Exactly solvable pieces for the SU(3) Heisenberg model on the hyperhoneycomb lattice, J = (1, 1/2)

SU(3) spins, each with three colours, sit on the infinite hyperhoneycomb lattice (the three-coordinated net (10,3)-b). Its 3D cell has four sites (A1 to A4), and A2(0,1,0) is A2 shifted by (0,1,0) cells. Each cell's six bonds form two symmetry classes:
class 1, J₁ = 1: A1–A4, A2–A3 (making dimers)
class 2, J₂ = 1/2: A1–A2, A1–A2(0,1,0), A3–A4(0,0,−1), A3–A4(1,0,−1) (making chains)
H = Σ J Pᵢⱼ counts each bond once, and Pᵢⱼ swaps two sites' colours. Bound the ground-state energy per site, e.

Let pₖ be the mean of ⟨P⟩ over class k. The classes have 1/2 and 1 bonds per site, so e = (1/2)p₁ + (1/2)p₂. An operator inequality on a small piece, averaged over its symmetry copies, constrains p₁ and p₂ in any state. Minimizing e under such constraints gives a lower bound. A piece's sites are numbered as listed. The sum C of all swaps within a set equals Σ (column − row) over the boxes of its Young diagram, which has at most three rows, and subsets' diagrams combine by the Littlewood–Richardson rule. Diagrams are given by row lengths, in the order of the C terms.

Single bonds allow −1 ≤ p₁, p₂ ≤ 1, so e ≥ −1, with the optimum p = (−1, −1).

Stars.
(a) On the three-arm star {A1, A2, A4, A2(0,1,0)}, P₁₂+P₁₃+P₁₄ = C(1…4) − C(2…4) has minimum −2, at [2,1,1] [2,1] (C = −2, 0), and next −1, at [3,1] [3] (C = 2, 3). Its bonds 1–3 (class 1) and 1–2, 1–4 (class 2) give p₁ + 2p₂ ≥ −2, which the last optimum's −3 violates.
By p₁ ≥ −1 and (a), e = (1/4)p₁ + (1/4)(p₁ + 2p₂) ≥ −1/4 − 1/2 = −3/4, now at p = (−1, −1/2).

Trial states give upper bounds.
A group of n sites, antisymmetrized in n colours, has P = −1 inside. Between groups of n and m sites with s colours in common, ⟨P⟩ = s/(nm).
Colour {A1, A4} with 1,2 and {A2, A3} with 1,3, and repeat in every cell. Then p₁ = −1 and p₂ = 1/4, so e ≤ −3/8 = −0.375.
Random colours have e = 1/3, and the trial state gains 17/24 on that.

Each row keeps the pieces above it, except in the last column. Gaps run from the exact fractions above to the −3/8 of the trial state, relative to that gain.
pieces added | inequalities kept for these pieces (the strongest for each left side) | e ≥ | gap | e ≥ from these and single bonds
single bonds | 4 | −1.0000 | 88% | −1.0000
stars | 3 | −0.7500 | 53% | −0.7500
Of the inequalities kept in all rows together, two aren't printed above, as no bound in the table needs them.

So −0.7500 ≤ e ≤ −0.3750. The trial state leaves slack 0 in p₁ ≥ −1 and 3/2 in (a). Multiplied by 1/4 and 1/4, that is 0% and 100% of the gap of 3/8. With e ≤ −3/8, the inequalities above force p₁ ≤ 0.250; p₂ ≤ 0.250.

Varying J₂ alone needs no new inequality. The bound is then a broken line:
J₂ | optimal p | e ≥
0 to 1 | (−1, −1/2) | −1/2 − (1/2)J₂
1 to 2 | (0, −1) | −J₂